Rabi-coupled bosons on the chain of fused hexagons at filling 1

Each site of the infinite chain of fused hexagons (two legs ABAB…, with rungs between the A sites) holds any number of bosons a and b, with n = n_a + n_b. An A site (1/2 of all) has 2 leg bonds and 1 rung bond, and a B site has 2 leg bonds.
H = −Σ_leg K_ij − ¼ Σ_rung K_ij + Σ u_i, with K_ij = a_i†a_j + b_i†b_j + h.c. and u = 3n_a(n_a − 1) + 3n_b(n_b − 1) + 18n_a n_b − (3/2)(a†b + b†a).
Bound e, the lowest energy per site at mean density ⟨n⟩ = 1.

Bounds and percentage ranges are rounded outwards (lower ends down, upper ends up). Gaps and other percentages come from the printed numbers.

Anderson's bound writes H as a sum of overlapping cluster Hamiltonians h, each at least its lowest level. Single bonds need no chemical potential here. Each h conserves N = Σ n, so small N can be diagonalized (levels at or near the minimum are rounded down, to certified floors). For the tail of large N, h is bounded by a sum of one-site floors, since ±K_ij ≤ n_i + n_j, and minimizing over the composition, with a†b + b†a ≤ n, gives u ≥ 3n² − (9/2)n.
A leg bond, from A to B, has h = −K₁₂ + (4/9)u₁ + ½u₂. For N = 0…3 the lowest levels are 0, −1.709, −2.156, −0.24. For whole n the floor is (4/3)n² − 3n ≥ 2n − 14/3 on A and 1.5n² − 3.25n ≥ 2n − 4.5 on B, so h ≥ 2N − 55/6, which is at least −1.1667 from N = 4 on.
A rung bond has h = −¼K₁₂ + (1/9)(u₁ + u₂). For N = 0…3 the lowest levels are 0, −0.417, −0.5267, −0.089. For whole n the floor is (1/3)n² − 0.75n ≥ 0.3n − 23/30 on each end, so h ≥ 0.3N − 23/15, which is at least −0.3334 from N = 4 on.
So e ≥ −2.156 + 1/4 × (−0.5267) ≥ −2.288.

For the star of bonds around an A site, let h be 0.81u − 1.76n at the centre, plus the mean of 0.38u − 0.57n − 1.18K over its 2 leg neighbours, plus 0.01u + 0.04n − 0.125K for its rung neighbour. For N = 0…6 the lowest levels are 0, −3.24, −4.154, −4.7126, −4.711, −4.621, −4.47, and none is below −4.269 from there to N = 15. For whole n the floor is 2.43n² − 6.71n ≥ 0.6n − 4.9 on the centre, 0.57n² − 1.73n ≥ 0.6n − 2.38 on each of 2 tips and 0.03n² − 0.13n ≥ 0.6n − 4.44 on one tip, so h ≥ 0.6N − 14.1, which is at least −4.5 from N = 16 on.
For the star of bonds around a B site, let h be 0.62u − 1.47n at the centre, plus the mean of 0.18u − 0.32n − 0.82K over its 2 leg neighbours. For N = 0…8 the lowest levels are 0, −2.549, −3.086, −3.4099, −3.228, −2.828, −2.196, −1.367, −0.299. For whole n the floor is 1.86n² − 5.08n ≥ 1.2n − 5.12 on the centre and 0.27n² − 0.975n ≥ 1.2n − 4.38 on each of 2 tips, so h ≥ 1.2N − 13.88, which is at least −3.08 from N = 9 on.
The stars add up to H with u replaced by u − 2.04n, so e ≥ 2.04 + 1/2 × (−4.7126) + 1/2 × (−3.4099) ≥ −2.022.

Trial states bound e from above. The best Gutzwiller product of one-site states that was found has probabilities P(0), P(1), … ≈ 0.070, 0.859, 0.070, 0.001, <0.001, … with |⟨a⟩| = 0.41 and |⟨b⟩| = 0.41 on A, and 0.064, 0.873, 0.062, 0.001, <0.001, … with |⟨a⟩| = 0.39 and |⟨b⟩| = 0.39 on B. From its unrounded amplitudes, on-site energy −0.91 and hopping −0.681 give, allowing 0.001 for rounding errors, e ≤ −1.590. Products of clusters of 2 sites, holding 1/2 of the leg bonds, give −1.708. A pair gas starts from n = 1 everywhere, each site in its lowest state, with energy −1.5. Exciting a bond to the normalized first-order correction to its two sites costs Δ = 9, with matrix element τ = 0.6√10 and 0.4743 on leg and rung bonds. Let ψ be the square root of a distribution that excites disjoint bonds with weight y² each, y = 0.19 and 0.046. As ψ ≥ 0 and no off-diagonal element of H is positive, other hops can be dropped, and a bond that is excited with probability w adds at most w(Δ − 2τ/y). The monomer–dimer recursion gives w ≥ 0.03254 and 0.001845. With 1 and 1/4 bonds per site that adds at most −0.362, so e ≤ −1.862. Matrix-product states of bond dimension 2, 4, 8 and 12 give −1.677, −1.804, −1.893 and −1.902.

In the table, a cluster's bonds first have equal weights within a class, each with its share of its ends. Then each u, n and bond gets its own weight. The chemical potential is optimized for every entry. Sectors up to the listed N (lower for a row's smaller clusters) are certified one by one, on symmetric states, which hold the lowest level by Perron–Frobenius. An asterisk means that the tail's floor is reached, so a higher N could do better. Gaps from the reweighted bounds to −1.902 are relative to T = 0.797, the size of the hopping energy in the matrix-product state.
clusters | sites | N ≤ | states in the largest sector | e ≥ (equal) | e ≥ (reweighted) | gap | seconds
bonds | 2, 2 | 18 | 1330 | −2.288 | −2.287 | 48% | 0.6
pairs of adjacent bonds of one class + rung bonds | 3, 3, 2 | 7 | 416 | −2.105 | −2.077 | 22% | 0.3
stars | 4, 3 | 17 | 177210 | −2.056 | −2.021* | 15% | 120

For the stars, leaving the weights of n, of u or of the bonds unoptimized gives −2.033, −2.056 or −2.022. With all weights free, also making equivalent sites agree on every P(n) up to n = 4 gives −2.015. Thus −2.015 ≤ e ≤ −1.902, and the Gutzwiller bound is too high by 39% to 54% of T.

With the hopping scaled by s, using reweighted pairs of adjacent bonds of one class + rung bonds:
s | e ≥ | Gutzwiller e ≤
1/4 | −1.534 | −1.500
1/2 | −1.640 | −1.500
3/4 | −1.822 | −1.500
5/4 | −2.392 | −1.811
3/2 | −2.754 | −2.102
2 | −3.577 | −2.815
As e is concave in s, the true hopping energy at s = 1 is at least (−3.577 + 1.902)/1 = −1.675 and at most (−1.902 + 1.64)/0.5 = −0.524.